Uncertainty principles compared for a quadratic-plus-sextic potential on the half-line

(a) A particle on the half-line x > 0, with ψ(0) = 0, has H = −d²/dx² + V with V = x⁶ − x²/4 (ħ²/2m = 1). E₀ is its lowest energy. Find which inequalities for the kinetic energy T bound E₀, and how well.
(b) As in (a), with V = x⁶ − x²/2.
(c) As in (a), with V = x⁶ − 2x².

Bounds are rounded outwards (lower ones down, upper ones up). Gaps and percentages come from the rounded numbers as printed.

(a) Writing ψ = xf(x) makes f a radial function in 3 dimensions, with ∇²f = f″ + 2f′/x and weight x².

The radial field x^q has divergence (q + 2)x^(q − 1), so Cauchy–Schwarz gives 4T⟨x^(2q)⟩ ≥ (q + 2)²⟨x^(q − 1)⟩². The power means ⟨x^k⟩^(1/k) grow with k.

Hardy, q = −1. T ≥ (1/4)⟨1/x²⟩, so H ≥ U = x⁶ − x²/4 + 1/(4x²), and
  x²(U − 9/20) = x⁸ − x⁴/4 − 9x²/20 + 1/4 = (x² − 1/2)²(x⁴ + x² + 1/10) + (2/5)(x² − 3/4)² ≥ 0
gives E₀ ≥ 9/20 = 0.45.

Coulomb, q = 0. With s = 1/⟨1/x⟩, T ≥ 1/s². But ⟨x²⟩ ≥ s² points the wrong way for −x²/4, so the minimum of s⁶ − s²/4 + 1/s², about 1.561, is not shown to be a bound.

Heisenberg, q = 1. With s = √⟨x²⟩, T ≥ 9/(4s²), while ⟨x⁶⟩ ≥ s⁶ and ⟨x²⟩ = s². So ⟨H⟩ ≥ F = s⁶ − s²/4 + 9/(4s²), and
  s²(F − 119/40) = s⁸ − s⁴/4 − 119s²/40 + 9/4 = (s⁴ − 7/8)² + (3/2)(s² − 119/120)² + 89/9600 ≥ 0
gives E₀ ≥ 119/40 = 2.975.

Upper bound. The mean energy of any trial state is at least E₀. The state f = e^(−ax²/2) has ⟨xⁿ⁺²⟩/⟨xⁿ⟩ = (n + 3)/(2a), and kinetic energy 3a/2. So ⟨H⟩ = 3a/2 + 105/(8a³) − 3/(8a), which has a minimum near a = 2.24, and a = 2 gives E₀ ≤ 3 + 105/64 − 3/16 = 285/64 < 4.454.

A more flexible state does better. Take f = (1 + 7x²/4)φ with φ = e^(−7x²/4), so that f′/φ = −49x³/8. Averaging over the normalized φ², ⟨xⁿ⁺²⟩/⟨xⁿ⟩ = (n + 3)/7, so ⟨x²⟩ = 3/7, ⟨x⁴⟩ = 15/49, ⟨x⁶⟩ = 15/49, ⟨x⁸⟩ = 135/343 and ⟨x¹⁰⟩ = 1485/2401. Then
  norm = ⟨49x⁴/16 + 7x²/2 + 1⟩ = 15/16 + 3/2 + 1 = 55/16
  kinetic = ⟨2401x⁶/64⟩ = 735/64
  potential = ⟨49x¹⁰/16 + 7x⁸/2 + 15x⁶/64 − 7x⁴/8 − x²/4⟩ = 1485/784 + 135/98 + 225/3136 − 15/56 − 3/28 = 9309/3136
and E₀ ≤ (735/64 + 9309/3136)/(55/16) = 11331/2695 < 4.205.

So 2.975 ≤ E₀ ≤ 4.205, a gap of 29% of the zero-point energy (4.21). Numerically (uncertified) E₀ ≈ 4.1575. On the same scale the lower bounds 0.450 and 2.975 miss it by 88% and 28%, and the upper bounds 4.454 and 4.205 by 7.0% and 1.1%.

(b) Hardy, q = −1. T ≥ (1/4)⟨1/x²⟩, so H ≥ U = x⁶ − x²/2 + 1/(4x²), and
  x²(U − 8/25) = x⁸ − x⁴/2 − 8x²/25 + 1/4 = (x² − 3/5)²(x⁴ + 6x²/5 + 453/950) + (49/475)(x² − 61/70)² ≥ 0
gives E₀ ≥ 8/25 = 0.32.

Coulomb, q = 0. With s = 1/⟨1/x⟩, T ≥ 1/s². But ⟨x²⟩ ≥ s² points the wrong way for −x²/2, so the minimum of s⁶ − s²/2 + 1/s², about 1.361, is not shown to be a bound.

Heisenberg, q = 1. With s = √⟨x²⟩, T ≥ 9/(4s²), while ⟨x⁶⟩ ≥ s⁶ and ⟨x²⟩ = s². So ⟨H⟩ ≥ F = s⁶ − s²/2 + 9/(4s²), and
  s²(F − 41/15) = s⁸ − s⁴/2 − 41s²/15 + 9/4 = (s⁴ − 9/10)² + (13/10)(s² − 41/39)² + 19/5850 ≥ 0
gives E₀ ≥ 41/15 > 2.733.

Upper bound. The state f = e^(−ax²/2) has ⟨xⁿ⁺²⟩/⟨xⁿ⟩ = (n + 3)/(2a), and kinetic energy 3a/2. So ⟨H⟩ = 3a/2 + 105/(8a³) − 3/(4a), which has a minimum near a = 2.21, and a = 2 gives E₀ ≤ 3 + 105/64 − 3/8 = 273/64 < 4.266.

A more flexible state does better. Take f = (1 + 5x²/3)φ with φ = e^(−5x²/3), so that f′/φ = −50x³/9. Averaging over the normalized φ², ⟨xⁿ⁺²⟩/⟨xⁿ⟩ = 3(n + 3)/20, so ⟨x²⟩ = 9/20, ⟨x⁴⟩ = 27/80, ⟨x⁶⟩ = 567/1600, ⟨x⁸⟩ = 15309/32000 and ⟨x¹⁰⟩ = 505197/640000. Then
  norm = ⟨25x⁴/9 + 10x²/3 + 1⟩ = 15/16 + 3/2 + 1 = 55/16
  kinetic = ⟨2500x⁶/81⟩ = 175/16
  potential = ⟨25x¹⁰/9 + 10x⁸/3 − 7x⁶/18 − 5x⁴/3 − x²/2⟩ = 56133/25600 + 5103/3200 − 441/3200 − 9/16 − 9/40 = 73269/25600
and E₀ ≤ (175/16 + 73269/25600)/(55/16) < 4.015.

So 2.733 ≤ E₀ ≤ 4.015, a gap of 31% of the zero-point energy (4.11). Numerically (uncertified) E₀ ≈ 3.9733. On the same scale the lower bounds 0.320 and 2.733 miss it by 89% and 30%, and the upper bounds 4.266 and 4.015 by 7.1% and 1.0%.

(c) Hardy, q = −1. T ≥ (1/4)⟨1/x²⟩, so H ≥ U = x⁶ − 2x² + 1/(4x²), and
  x²(U + 5/6) = x⁸ − 2x⁴ + 5x²/6 + 1/4 = (x² − 7/8)²(x⁴ + 7x²/4 + 19/64) + 5x²/384 + 93/4096 ≥ 0
gives E₀ ≥ −5/6 > −0.834.

Coulomb, q = 0. With s = 1/⟨1/x⟩, T ≥ 1/s². But ⟨x²⟩ ≥ s² points the wrong way for −2x², so the minimum of s⁶ − 2s² + 1/s², about 0, is not shown to be a bound.

Heisenberg, q = 1. With s = √⟨x²⟩, T ≥ 9/(4s²), while ⟨x⁶⟩ ≥ s⁶ and ⟨x²⟩ = s². So ⟨H⟩ ≥ F = s⁶ − 2s² + 9/(4s²), and
  s²(F − 7/6) = s⁸ − 2s⁴ − 7s²/6 + 9/4 = (s⁴ − 5/4)² + (1/2)(s² − 7/6)² + 1/144 ≥ 0
gives E₀ ≥ 7/6 > 1.166.

Upper bound. The state f = e^(−ax²/2) has ⟨xⁿ⁺²⟩/⟨xⁿ⟩ = (n + 3)/(2a), and kinetic energy 3a/2. So ⟨H⟩ = 3a/2 + 105/(8a³) − 3/a, which has a minimum near a = 2.05, and a = 2 gives E₀ ≤ 3 + 105/64 − 3/2 = 201/64 < 3.141.

A more flexible state does better. Take f = (1 + 3x²/2)φ with φ = e^(−3x²/2), so that f′/φ = −9x³/2. Averaging over the normalized φ², ⟨xⁿ⁺²⟩/⟨xⁿ⟩ = (n + 3)/6, so ⟨x²⟩ = 1/2, ⟨x⁴⟩ = 5/12, ⟨x⁶⟩ = 35/72, ⟨x⁸⟩ = 35/48 and ⟨x¹⁰⟩ = 385/288. Then
  norm = ⟨9x⁴/4 + 3x² + 1⟩ = 15/16 + 3/2 + 1 = 55/16
  kinetic = ⟨81x⁶/4⟩ = 315/32
  potential = ⟨9x¹⁰/4 + 3x⁸ − 7x⁶/2 − 6x⁴ − 2x²⟩ = 385/128 + 35/16 − 245/144 − 5/2 − 1 = −7/1152
and E₀ ≤ (315/32 − 7/1152)/(55/16) = 11333/3960 < 2.862.

So 1.166 ≤ E₀ ≤ 2.862, a gap of 44% of the zero-point energy (3.88). Numerically (uncertified) E₀ ≈ 2.7962. On the same scale the lower bounds −0.834 and 1.166 miss it by 94% and 42%, and the upper bounds 3.141 and 2.862 by 8.9% and 1.7%.